Ground-state bootstrap of a circuit of six Josephson junctions on three islands

Superconducting islands 1, 2 and 3 and the ground, 0, are joined by the junctions 1–0, 1–2, 1–3 (flux phase π), 2–0 (area 0.5), 2–3 and 3–0 (area 0.5). A junction of the default area, 1, has capacitance C and Josephson energy 2, in units of e²/2C. A further capacitance C joins each of 1–2 and 2–3. H = 4nᵀc⁻¹n + V, where c is the capacitance matrix in units of C, nⱼ = −i ∂/∂φⱼ counts Cooper pairs, with no cut-off, and
  V = −2 cos φ₁ − cos φ₂ − cos φ₃ + 2 cos(φ₁ − φ₃) − 2 cos(φ₁ − φ₂) − 2 cos(φ₂ − φ₃).
Bound the ground energy E₀ on both sides.

Bounds, including derived ones, are rounded outwards (lower ones down, upper ones up). Gaps and growth factors come from the printed numbers.

Here c = [4, −2, −1; −2, 4.5, −2; −1, −2, 3.5], so the charging energy is (94n₁² + 144n₁n₂ + 136n₁n₃ + 104n₂² + 160n₂n₃ + 112n₃²)/41. The ground state is invariant under (φ₁, φ₂, φ₃) → (−φ₁, −φ₂, −φ₃). For an angle θ, write i[H, θ] = 2κm with [θ, m] = i, and V′ = i[m, V]. The stationarity of m sin tθ is the recursion 2κt⟨m cos tθ m⟩ = ⟨V′ sin tθ⟩ − ½κt³⟨cos tθ⟩. For instance, at t = 1:
  θ = φ₁: κ = 94/41, m = (47n₁ + 36n₂ + 34n₃)/47, V′ = (94 sin φ₁ + 36 sin φ₂ + 34 sin φ₃ − 26 sin(φ₁ − φ₃) + 22 sin(φ₁ − φ₂) + 4 sin(φ₂ − φ₃))/47
    ⟨m cos θ m⟩ = (1927 − 2209⟨cos φ₁⟩ + 451⟨cos φ₂⟩ − 533⟨cos φ₃⟩ − 1927⟨cos 2φ₁⟩ − 738⟨cos(φ₁ + φ₂)⟩ − 697⟨cos(φ₁ + φ₃)⟩ + 697⟨cos(φ₁ − φ₃)⟩ + 738⟨cos(φ₁ − φ₂)⟩ + 533⟨cos(2φ₁ − φ₃)⟩ − 451⟨cos(2φ₁ − φ₂)⟩ − 82⟨cos(φ₁ + φ₂ − φ₃)⟩ + 82⟨cos(φ₁ − φ₂ + φ₃)⟩)/8836
  θ = φ₁ − φ₃: κ = 70/41, m = (13n₁ − 4n₂ − 22n₃)/35, V′ = (26 sin φ₁ − 4 sin φ₂ − 22 sin φ₃ − 70 sin(φ₁ − φ₃) + 34 sin(φ₁ − φ₂) + 36 sin(φ₂ − φ₃))/35
    ⟨m cos θ m⟩ = (−1435 + 451⟨cos φ₁⟩ + 533⟨cos φ₃⟩ − 1225⟨cos(φ₁ − φ₃)⟩ + 738⟨cos(φ₁ − φ₂)⟩ + 697⟨cos(φ₂ − φ₃)⟩ − 533⟨cos(2φ₁ − φ₃)⟩ + 82⟨cos(φ₁ + φ₂ − φ₃)⟩ − 451⟨cos(φ₁ − 2φ₃)⟩ − 82⟨cos(φ₁ − φ₂ − φ₃)⟩ + 1435⟨cos(2φ₁ − 2φ₃)⟩ − 697⟨cos(2φ₁ − φ₂ − φ₃)⟩ − 738⟨cos(φ₁ + φ₂ − 2φ₃)⟩)/4900

For a real periodic F, H is the local energy ε = (H exp F)/exp F plus a positive form in the operators ∂ⱼ − ∂ⱼF. Take
  F = 0.44 cos φ₁ + 0.22 cos φ₂ + 0.2 cos φ₃ − 0.48 cos(φ₁ − φ₃) + 0.65 cos(φ₁ − φ₂) + 0.61 cos(φ₂ − φ₃)
  ∂₁F = −0.44 sin φ₁ + 0.48 sin(φ₁ − φ₃) − 0.65 sin(φ₁ − φ₂)
  ∂₂F = −0.22 sin φ₂ + 0.65 sin(φ₁ − φ₂) − 0.61 sin(φ₂ − φ₃)
  ∂₃F = −0.2 sin φ₃ − 0.48 sin(φ₁ − φ₃) + 0.61 sin(φ₂ − φ₃)
  ε = (−437463 − 409920 cos φ₁ − 283160 cos φ₂ − 163296 cos φ₃ + 90992 cos 2φ₁ + 69696 cos(φ₁ + φ₂) + 59840 cos(φ₁ + φ₃) + 344860 cos(φ₁ − φ₃) − 433288 cos(φ₁ − φ₂) + 25168 cos 2φ₂ + 35200 cos(φ₂ + φ₃) − 407520 cos(φ₂ − φ₃) + 22400 cos 2φ₃ − 54912 cos(2φ₁ − φ₃) + 62920 cos(2φ₁ − φ₂) + 19184 cos(φ₁ + φ₂ − φ₃) − 42240 cos(φ₁ − 2φ₃) − 26336 cos(φ₁ − φ₂ + φ₃) + 7152 cos(φ₁ − φ₂ − φ₃) + 45760 cos(φ₁ − 2φ₂) + 32208 cos(2φ₂ − φ₃) + 39040 cos(φ₂ − 2φ₃) + 80640 cos(2φ₁ − 2φ₃) − 106080 cos(2φ₁ − φ₂ − φ₃) + 114075 cos(2φ₁ − 2φ₂) − 105408 cos(φ₁ + φ₂ − 2φ₃) + 79300 cos(φ₁ − 2φ₂ + φ₃) + 104188 cos(2φ₂ − 2φ₃))/410000
A sum of squares proves ε ≥ −3.3, so E₀ ≥ −3.3.

At level L, an operator O combines products of up to L of V's exponentials, and of up to L − 1 with one nⱼ. Every state has ⟨O†O⟩ ≥ 0, and the ground state is stationary and has ⟨O†[H, O]⟩ ≥ 0 too. The least and greatest ⟨H⟩ that they allow bound E₀, by exactly checked semidefinite duals. The gap is from the lower bound to the best trial energy, relative to the energy gained from V, −E₀ ≈ 2.75.

L | operators | lower, from ⟨O†O⟩ alone | lower | upper | gap | seconds
1 | 16 | −3.31 | −3.12 | none | 0.13 | 0.1
2 | 94 | −2.803 | −2.7578 | −1.46 | 0.0032 | 34

Trial states give E₀ ≤ −1.64 (a product state) and E₀ ≤ −2.7491 (all |nⱼ| ≤ 9). With constraints left out at level 2:

restriction | lower | distance from the best trial energy grows by
only multiples of one term's angle | −2.776 | ×3.1
no new operator uses φ₁ | −2.789 | ×4.6
no new operator uses φ₂ − φ₃ | −2.786 | ×4.2

The constraints bound other means too. The last two columns are uncertified.

mean of | certified at level 2, with ⟨H⟩ ≤ the trial energy | an optimum of ⟨O†O⟩ ≥ 0 at level 1 | product state
cos φ₁ | [0.595, 0.636] | 0.61 | 0.64
cos(φ₁ − φ₂) | [0.609, 0.658] | 0.61 | 0.42
cos(φ₁ − φ₃) | [0.181, 0.263] | 0.073 | 0.21
cos φ₂ | [0.593, 0.637] | 0.63 | 0.65

The mean of 2 cos(φ₁ − φ₃) is provably positive, so that term is frustrated. O = −0.2 sin φ₁ + 0.1 sin φ₂ + 0.2 sin φ₃ − 0.6 sin(φ₁ − φ₃) − 0.9 sin(φ₁ − φ₂) − sin(φ₂ − φ₃) has zero mean, ⟨O[H, O]⟩ ≤ 2.438 and ⟨O²⟩ ≥ 2.291, so E₁ − E₀ ≤ 1.065 (diagonalization gives 0.891). With a flux phase of π on junction 2–3 instead, level 2 and a trial state put E₀ in [−4.0310, −4.0243], lower by at least 1.26. Second-order perturbation theory gives −5.41, which is provably too low. The harmonic approximation min V + ½Σω, with min V ≈ −6.102 and ω ≈ 1.40, 2.73, 3.78, gives −2.147, which is provably too high.